A Delsarte–Yudin test of a cyclic code of length 51 and dimension 9 over GF(2) as a ground state of 1/r² on S⁵⁰

N = 512 classical particles lie on the unit sphere in ℝ⁵¹, and r is the chord between two. The energy E sums 1/r² over all 130816 pairs, and E₀ is its minimum. The candidate is the sequences of length 51 over GF(2) that obey the linear recurrence with characteristic polynomial z⁹ + z⁷ + z⁵ + 1, with each symbol replaced by ±1 and the whole vector normalized.

Bounds are rounded outwards (lower ones down, upper ones up). Unlike other decimals, differences from a bound (also as percentages) use its printed value, and shares of the slack are rounded so that they add up.

Words that differ in w places have the inner product 1 − (2/51)w. The code is linear, and listing it gives each word's partners as 51 at w = 19, 204 at w = 24, 204 at w = 27, 51 at w = 32, 1 at w = 51.

With t = x·y = 1 − r²/2, a pair has f(t) = 1/(2 − 2t). The zonal polynomials of S⁵⁰ are P₁ = t, P₂ = (51t² − 1)/50, P₃ = (53t³ − 3t)/50, P₄ = (2915t⁴ − 318t² + 3)/2600, … Decimals are calculated from unrounded values, and then rounded.
t | partners n | f | P₂ | P₃ | P₄
−1 | 1 | 1/4 | 1 | −1 | 1
−13/51 | 51 | 51/128 | 59/1275 | −7501/3316275 | −0.0020599
−1/17 | 204 | 17/36 | −7/425 | 407/122825 | 0.00074406
1/17 | 204 | 17/32 | −7/425 | −407/122825 | 0.00074406
13/51 | 51 | 51/76 | 59/1275 | 7501/3316275 | −0.0020599
So E/N = ½ Σ n f = 1893329/14592. The candidate's structure factors S_k = 1 + Σ n P_k are S₁ = 0, S₂ = 0, S₃ = 0, S₄ = 2.0935, so it's a 3-design. Any configuration's S_k are sums of squares, and for h = Σ c_k P_k,
2E/N = 512c₀ − h(1) + Σ n (f − h) + Σ_(k≥1) c_k S_k.
A bound needs h ≤ f and c₁, c₂, … ≥ 0.

In an ideal 3-design, the 511 partners would have Σt = −1, Σt² = 461/51, Σt³ = −1. Gauss quadrature puts them at the roots of 2346t² + 255t − 41, that is at −0.1973, 0.0886, with weights 161.85, 349.15. Let h touch f nearby. The divided differences of f at −1/5, −1/5, 1/10, 1/10 are
order 0: 5/12, 5/12, 5/9, 5/9
order 1: 25/72, 25/54, 50/81
order 2: 125/324, 125/243
order 3: 625/1458
Newton's products expand as
t + 1/5 = 1/5 + P₁
(t + 1/5)² = 76/1275 + (2/5) P₁ + (50/51) P₂
(t + 1/5)²(t − 1/10) = 4/2125 + (3/53) P₁ + (5/17) P₂ + (50/53) P₃
So h = 50555/99144 + (54175/103032) P₁ + (6250/12393) P₂ + (15625/38637) P₃. The slack f − h = (625/1458)(t + 1/5)²(t − 1/10)²/(1 − t) is nonnegative on [−1, 1). Hence E₀/N ≥ (512c₀ − h(1))/2 = (512 × 50555/99144 − 35/18)/2, and
129.565 ≤ E₀/N ≤ 129.752.

These bounds differ by 0.187, which is 28% of the 0.660 saved over random positions. Of the slack, 44.8% comes from t = −1, 1.8% from t = −13/51, 11.2% from t = −1/17, 2.9% from t = 1/17 and 39.3% from t = 13/51.

Lower degrees give 127.5 (degree 1, contacts at −0.002) and 128.6 (degree 2, contacts at −1, 0.016).